Critical couplings of the finite-range well (1 − r)²(1 + 2r), from Birman–Schwinger traces

In the continuum in three dimensions, H = −∇² − g v(r) (ħ = 1, mass ½), with v(r) = (1 − r)²(1 + 2r) for r < 1 and v = 0 beyond. Bound states with ℓ = 0 appear at couplings g₁ < g₂ < …. Bound the first two from the sums Tₙ = Σⱼ gⱼ⁻ⁿ, then repeat for ℓ = 1 and for ℓ = 2.

Bounds are rounded outwards (lower ones down, upper ones up). Percentages come from the printed numbers.

At zero energy the radial function is f, with f″ + 2f′/r = −g v f and f(0) = 1. It joins 1/r at r = 1 when the Jost function D(g) = f(1) + f′(1) vanishes. In f = Σ(−g)ⁿfₙ, with f₀ = 1, the step from v fₙ to fₙ₊₁ turns r^p into r^(p+2)/((p + 2)(p + 3)). With D = Σ(−g)ⁿdₙ, so that dₙ₊₁ = ∫₀¹ r v fₙ dr:

v f₀ = 1 − 3r² + 2r³
f₁ = r²/6 − 3r⁴/20 + r⁵/15
d₁ = 1/2 − 3/4 + 2/5 = 3/20 = 0.15
v f₁ = r²/6 − 13r⁴/20 + 2r⁵/5 + 9r⁶/20 − r⁷/2 + 2r⁸/15
f₂ = r⁴/120 − 13r⁶/840 + r⁷/140 + r⁸/160 − r⁹/180 + r¹⁰/825
d₂ = 1/24 − 13/120 + 2/35 + 9/160 − 1/18 + 1/75 = 227/50400 ≈ 0.004503968
v f₂ = r⁴/120 − 17r⁶/420 + r⁷/42 + 59r⁸/1120 − 73r⁹/1260 − 601r¹⁰/184800 + 7r¹¹/240 − 73r¹²/4950 + 2r¹³/825
f₃ = r⁶/5040 − 17r⁸/30240 + r⁹/3780 + 59r¹⁰/123200 − 73r¹¹/166320 − 601r¹²/28828800 + r¹³/6240 − 73r¹⁴/1039500 + r¹⁵/99000
d₃ = 24463/432432000 ≈ 0.00005657074
d₄ ≈ 3.886651×10⁻⁷, d₅ ≈ 1.681880×10⁻⁹

Decimals are shown rounded, and later steps use unrounded values. D is the determinant Π(1 − g/gⱼ) of a positive kernel, so T₁ = d₁, T₂ = d₁T₁ − 2d₂, and so on by Newton's identities:

T₂ = 9/400 − 227/25200 = 17/1260 ≈ 0.013492063
T₃ = 17/8400 − 227/336000 + 24463/144144000 = 547/360360 ≈ 0.0015179265
T₄ ≈ 0.00022768898 − 0.00006076783 + 8.48561×10⁻⁶ − 1.55466×10⁻⁶ ≈ 0.00017385210
T₅ ≈ 0.000019954488

Positivity means Tₙ^(−1/n) < g₁ < Tₙ₋₁/Tₙ. By Bonferroni's inequalities, the first zero of D cut off at order n is a lower bound for odd n and an upper one for even n. A validated node count gives 8.7095641 < g₁ < 8.7095642, and brackets give each printed bound's relative error, from the middle of that interval.

n | Tₙ^(−1/n) | Tₙ₋₁/Tₙ | zero at order n
1 | 6.66 (24%) | none | 6.66 (24%)
2 | 8.60 (1.3%) | 11.12 (28%) | 9.22 (5.9%)
3 | 8.7012 (0.096%) | 8.89 (2.1%) | 8.684 (0.29%)
4 | 8.70873 (0.0096%) | 8.732 (0.26%) | 8.71055 (0.011%)
5 | 8.709473 (0.0010%) | 8.7125 (0.034%) | 8.709538 (0.00030%)

Four traces also define a 2×2 Ritz problem, (T₁ − gT₂)(T₃ − gT₄) = (T₂ − gT₃)², or g² − (4519515/33524)g + 1084083/986 = 0. Its roots G₁ ≈ 8.71943 and G₂ ≈ 126.09 give g₁ ≤ 8.7195, 2.3 times closer than T₃/T₄, and g₂ ≤ 126.1. Taking G₂⁻⁴ ≈ 3.96×10⁻⁹ out of T₄ raises that trace's bound from 8.708733 to g₁ ≥ 8.708783, which removes 6.0% of its error. Taking G₁⁻² ≈ 0.013153 out of T₂ gives g₂ ≥ 54.3, which is 13% below the node count's g₂ ≈ 62.671.

For ℓ = 1, the divisor is (p + 2)(p + 5) and D = f(1) + f′(1)/3:
v f₀ = 1 − 3r² + 2r³
f₁ = r²/10 − 3r⁴/28 + r⁵/20
d₁ = 1/6 − 1/4 + 2/15 = 1/20 = 0.05
v f₁ = r²/10 − 57r⁴/140 + r⁵/4 + 9r⁶/28 − 51r⁷/140 + r⁸/10
f₂ = r⁴/280 − 19r⁶/2520 + r⁷/280 + 9r⁸/2464 − 17r⁹/5040 + r¹⁰/1300
d₂ = 1/120 − 19/840 + 1/84 + 3/224 − 17/1260 + 1/300 = 43/50400 ≈ 0.0008531746
v f₂ = r⁴/280 − 23r⁶/1260 + 3r⁷/280 + 971r⁸/36960 − 7r⁹/240 − 2439r¹⁰/800800 + 23r¹¹/1320 − 1483r¹²/163800 + r¹³/650
f₃ = r⁶/15120 − 23r⁸/110880 + r⁹/10080 + 971r¹⁰/4804800 − r¹¹/5280 − 271r¹²/16016000 + 23r¹³/274560 − 1483r¹⁴/38984400 + r¹⁵/175500
d₃ = 2467/336336000 ≈ 7.334927×10⁻⁶
d₄ ≈ 3.793898×10⁻⁸
T₂ = 1/400 − 43/25200 = 1/1260 ≈ 0.0007936508
T₃ = 1/25200 − 43/1008000 + 2467/112112000 = 2/105105 ≈ 0.00001902859
T₄ = 1/1051050 − 43/63504000 + 2467/6726720000 − 8902567/58663725120000 = 23/47006190 ≈ 4.892973×10⁻⁷
Then g² − (7216209/20227)g + 12252.29 = 0, so 37.81 ≤ g₁ ≤ 38.50 and, from T₂, 91 ≤ g₂ ≤ 319.

For ℓ = 2, the divisor is (p + 2)(p + 7) and D = f(1) + f′(1)/5:
v f₀ = 1 − 3r² + 2r³
f₁ = r²/14 − r⁴/12 + r⁵/25
d₁ = 1/10 − 3/20 + 2/25 = 3/100 = 0.03
v f₁ = r²/14 − 25r⁴/84 + 32r⁵/175 + r⁶/4 − 43r⁷/150 + 2r⁸/25
f₂ = r⁴/504 − 25r⁶/5544 + 8r⁷/3675 + r⁸/416 − 43r⁹/18900 + r¹⁰/1875
d₂ = 1/280 − 5/504 + 32/6125 + 1/160 − 43/6750 + 1/625 = 9391/26460000 ≈ 0.0003549131
d₃ ≈ 2.300534×10⁻⁶, d₄ ≈ 9.469792×10⁻⁹
T₂ = 9/10000 − 9391/13230000 = 629/3307500 ≈ 0.0001901738
T₃ = 629/110250000 − 9391/882000000 + 373432309/54108054000000 ≈ 1.959426×10⁻⁶
T₄ ≈ 5.8782785×10⁻⁸ − 6.7495185×10⁻⁸ + 6.9016030×10⁻⁸ − 3.7879167×10⁻⁸ ≈ 2.242446×10⁻⁸
Then g² − 705.7984g + 53191.28 = 0, so 81.72 ≤ g₁ ≤ 85.8 and, from T₃, 138 ≤ g₂ ≤ 621.

In these two cases node counts give g₁ ≈ 37.913 and 82.512, and g₂ ≈ 118.98 and 190.16, so g₂/g₁ goes from 7.20 to 3.14 and 2.30. Bargmann's 1/T₁ now falls short of g₁ by 47% and 60%, and T₂^(−1/2) by 6.4% and 12%. These intervals don't order the second ℓ = 0 level and the first ℓ = 2 level, which the node count puts at g ≈ 62.671 and 82.512.